Two-electron density-matrix bounds for quartet CaB, (5e, 8o)

The bond length is set to 2.32 Å. H is the Coulomb Hamiltonian of 5 electrons in the 8 natural orbitals of a ⁴A₂ CASSCF/cc-pVDZ solution, with 10 inner orbitals (6 a₁, 2 b₁, 2 b₂) kept full. This finite model is defined by its integrals in double precision, and its lower bounds say nothing about the continuum.

Orbitals (C2v labels; main atomic weights; outer means beyond the valence shells):
1 (a₁): σ; B 2s 85%, Ca 4s 12%
2 (a₁): nonbonding σ; Ca 4s 70%, B 2s 10%
3 (b₁), 4 (b₂): B 2pπ
5 (a₁): σ on B; B 2p 83%
6 (b₁), 7 (b₂): partly outer π
8 (a₁): partly outer σ

The determinant Φ with occupations |21110000⟩ and unpaired spins up lies at −701.2844 hartree. E is H's lowest quartet eigenvalue, in millihartree (mEh) from there, and −E will be called the correlation energy. How closely does each positivity condition bound E, and what does it forbid?

Energy bounds are rounded outwards (lower ones down, upper ones up). The gaps and percentages that follow come from the printed numbers, and are rounded down where marked ≥.

⟨H⟩ is linear in the one- and two-electron density matrices (the moments), so its minimum under conditions that every state obeys is a lower bound, here certified in interval arithmetic. The minimizing moments are called the optimum. With annihilators a, occupations n = a†a and their total N, ⟨B†B⟩ ≥ 0 for any linear combination B of monomials aa (D), a†a† (Q) or a†a (G). For aaa (T1) or a†aa (T2), the three-electron terms cancel in ⟨B†B + BB†⟩ ≥ 0. With S_z = S = 3/2, the sum rules are ⟨X(N↑ − 4)⟩ = ⟨X(N↓ − 1)⟩ = ⟨XS₊⟩ = 0 for X = 1 or a†a. They fix 6 ↑↑, 4 ↑↓ and 0 ↓↓ electron pairs, and 6, 28 and 21 hole pairs. The 876 distinct moments fill blocks of these sizes.
operators | A₁ | A₂ | B₁ | B₂
D, Q, ΔS_z = 0 | 24 | 8 | 16 | 16
D, Q, ΔS_z = ±1 | 8 | 4 | 8 | 8
G, ΔS_z = 0 | 48 | 16 | 32 | 32
G, ΔS_z = ±1 | 24 | 8 | 16 | 16
T1, ΔS_z = ±1/2 | 64 | 48 | 56 | 56
T1, ΔS_z = ±3/2 | 12 | 16 | 14 | 14
T2, ΔS_z = ±1/2 | 224 | 144 | 184 | 184
T2, ΔS_z = ±3/2 | 64 | 48 | 56 | 56

H couples Φ by V = 81 mEh to a function with occupations |01112000⟩ that lies Δ = 597 above it, so those two alone reach about Δ/2 − √(V² + Δ²/4) = −11. Full CI (144 ⁴A₂ functions) gives a state Ψ with the leading weights |21110000⟩ 0.930, |01112000⟩ 0.016, |11111000⟩ 0.0097, |21000110⟩ 0.0061, |20011100⟩ 0.0038, |20101010⟩ 0.0038 and occupations 1.919, 0.992, 0.986, 0.986, 0.058, 0.023, 0.023, 0.013. Ψ proves E ≤ −51.4771 and is numerically exact, so a lower bound's gap to that is its own slack. Among cheaper upper bounds, CISD (59 functions) gives −49.74, CISDT (116 functions) gives −50.81 and CISDTQ (142 functions) gives −51.4758, with excitations counted by orbital occupations.

In the ladder, Pauli caps each spin orbital at one electron. An eigenvalue is the least value of a condition's mean square over B with coefficients of norm 1, and the last column has those below −10⁻⁵ of the next two conditions, at each optimum.
conditions | E ≥ | gap | gap over −E | seconds | eigenvalues
D | −684 | 632.5229 | 1229% | 0.6 | Q −1.4, G −4.6
D+Pauli | −426 | 374.5229 | 728% | 0.6 | Q −0.77, G −1.4
DQ | −237.5 | 186.0229 | 361% | 0.6 | G −0.76, T1 −0.29
DG | −54.28 | 2.8029 | 5.4% | 0.9 | Q −0.0032, T1 −0.0054
DQG | −54.26 | 2.7829 | 5.4% | 0.9 | T1 −0.0049, T2 −0.0069
DQG+T1 | −53.071 | 1.5939 | 3.1% | 1.9 | T2 −0.0029
DQG+T2 | −51.5484 | 0.0713 | 0.14% | 13 | T1 −0.00001
DQG+T1+T2 | −51.5483 | 0.0712 | 0.14% | 15 | –

D alone lets orbital 2 [nonbonding σ] hold 2.35 electrons, and Pauli closes 41% of the D gap.

The D+Pauli optimum violates Q, for example on orbitals 1 [σ] and 2 [nonbonding σ]. For B = a†₁↑a†₂↑, B†B = (1−n₁↑)(1−n₂↑) = 1 − n₁↑ − n₂↑ + n₁↑n₂↑ has the mean 0.001 in Ψ, but −0.524 in that optimum. In all, Q closes 50% of the D+Pauli gap. Imposing this inequality alone gives E ≥ −424, or 1.1% of the gain from Q. All of Q on these 2 orbitals gives E ≥ −408, or 9.5% of that gain.

The DQ optimum violates G, for example on orbital 1 [σ]. For B = a†₁↑a₁↓, B†B = (1−n₁↑)n₁↓ = n₁↓ − n₁↑n₁↓ has the mean 0.004 in Ψ, but −0.120 in that optimum. In all, G closes 99% of the DQ gap. Imposing this inequality alone gives E ≥ −228.6, or 4.9% of the gain from G.

The DG optimum violates Q, for example on orbitals 3, 4 [B 2pπ] and 6, 7 [partly outer π]. Take B₁ = a†₆↑a†₇↑ and B₂ = a†₃↑a†₄↑.
rounded mean of | Ψ | DG
B₁†B₁ = (1−n₆↑)(1−n₇↑) = 1 − n₆↑ − n₇↑ + n₆↑n₇↑ | 0.9639 | 0.9630
B₂†B₂ = (1−n₃↑)(1−n₄↑) = 1 − n₃↑ − n₄↑ + n₃↑n₄↑ | 0.0071 | 0.0051
B₁†B₂ = a₇↑a₆↑a†₃↑a†₄↑ = a†₃↑a†₄↑a₇↑a₆↑ | 0.0796 | 0.0894
In the last column the cross term's size exceeds the Cauchy–Schwarz limit √(0.9630×0.0051) = 0.0701. For B = B₁ − 8B₂, ⟨B†B⟩ = 0.9630 + 64×0.0051 − 16×0.0894 = −0.1410, against 0.1447 in Ψ. In all, Q closes 0.7% of the DG gap. Imposing this 2×2 block alone gives E ≥ −54.26, or 100% of the gain from Q. All of Q on these 4 orbitals gives E ≥ −54.26, or 100% of that gain.

The DQG optimum violates T1, for example on orbitals 1 [σ], 3 [B 2pπ] and 6 [partly outer π]. For B = a₆↑a₃↑a₁↓ (braces are anticommutators), {B†, B} = n₁↓n₃↑n₆↑ + (1−n₁↓)(1−n₃↑)(1−n₆↑) = 1 − n₁↓ − n₃↑ − n₆↑ + n₁↓n₃↑ + n₁↓n₆↑ + n₃↑n₆↑ has the mean 0.001 in Ψ, but −0.002 in that optimum. In all, T1 closes 43% of the DQG gap. Imposing this inequality alone gives E ≥ −54.24, or 1.7% of the gain from T1. All of T1 on these 3 orbitals gives E ≥ −54.24, or 1.7% of that gain.

The DQG optimum violates T2, for example on orbitals 3 [B 2pπ] and 6 [partly outer π]. For B = a†₃↓a₆↑a₃↑, {B†, B} = n₃↑(1−n₃↓)n₆↑ + (1−n₃↑)n₃↓(1−n₆↑) = n₃↓ − n₃↑n₃↓ + n₃↑n₆↑ − n₃↓n₆↑ has the mean 0.001 in Ψ, but −0.003 in that optimum. In all, T2 closes 97% of the DQG gap. Imposing this inequality alone gives E ≥ −54.15, or 4.1% of the gain from T2. All of T2 on these 2 orbitals gives E ≥ −54.14, or 4.4% of that gain.

T2 closes 96% of the DQG+T1 gap. Its eigenvalue −0.0029 at that optimum belongs to B = 0.38 a†₂↑a₁↓a₁↑ − 0.37 n₁↑a₁↓ − 0.31 n₈↑a₁↓ − 0.29 a†₁↑a₂↑a₁↓ + 0.28 n₆↑a₁↓ + …

The optima's moments, here and above, are uncertified. In this selection, n with no arrow counts both spins, and S is an orbital's spin.
rounded mean of | Ψ | DQG+T1+T2 | DQG+T1 | DQG | DQ
n₁ | 1.919 | 1.918 | 1.913 | 1.912 | 1.426
n₂ | 0.992 | 0.991 | 0.991 | 0.989 | 1.007
n₃, n₄ | 0.986 | 0.986 | 0.979 | 0.976 | 0.838
n₅ | 0.058 | 0.058 | 0.073 | 0.080 | 0.442
n₆, n₇ | 0.023 | 0.024 | 0.026 | 0.025 | 0.157
n₈ | 0.013 | 0.014 | 0.015 | 0.017 | 0.134
a†₅↑a†₅↓a₁↓a₁↑ | −0.124 | −0.124 | −0.124 | −0.122 | −0.131
a†₈↑a†₈↓a₁↓a₁↑ | −0.036 | −0.036 | −0.038 | −0.039 | −0.101
a†₆↑a†₆↓a₁↓a₁↑ | −0.031 | −0.031 | −0.032 | −0.031 | 0.038
S₃·S₄ | 0.241 | 0.241 | 0.238 | 0.235 | 0.185
S₂·S₃ | 0.238 | 0.237 | 0.235 | 0.234 | 0.072

So −51.5483 ≤ E ≤ −51.4771. CISD provably holds at least 49.74/54.26 ≥ 91.6% of the correlation energy by DQG, and 49.74/51.5483 ≥ 96.4% by DQG+T1+T2.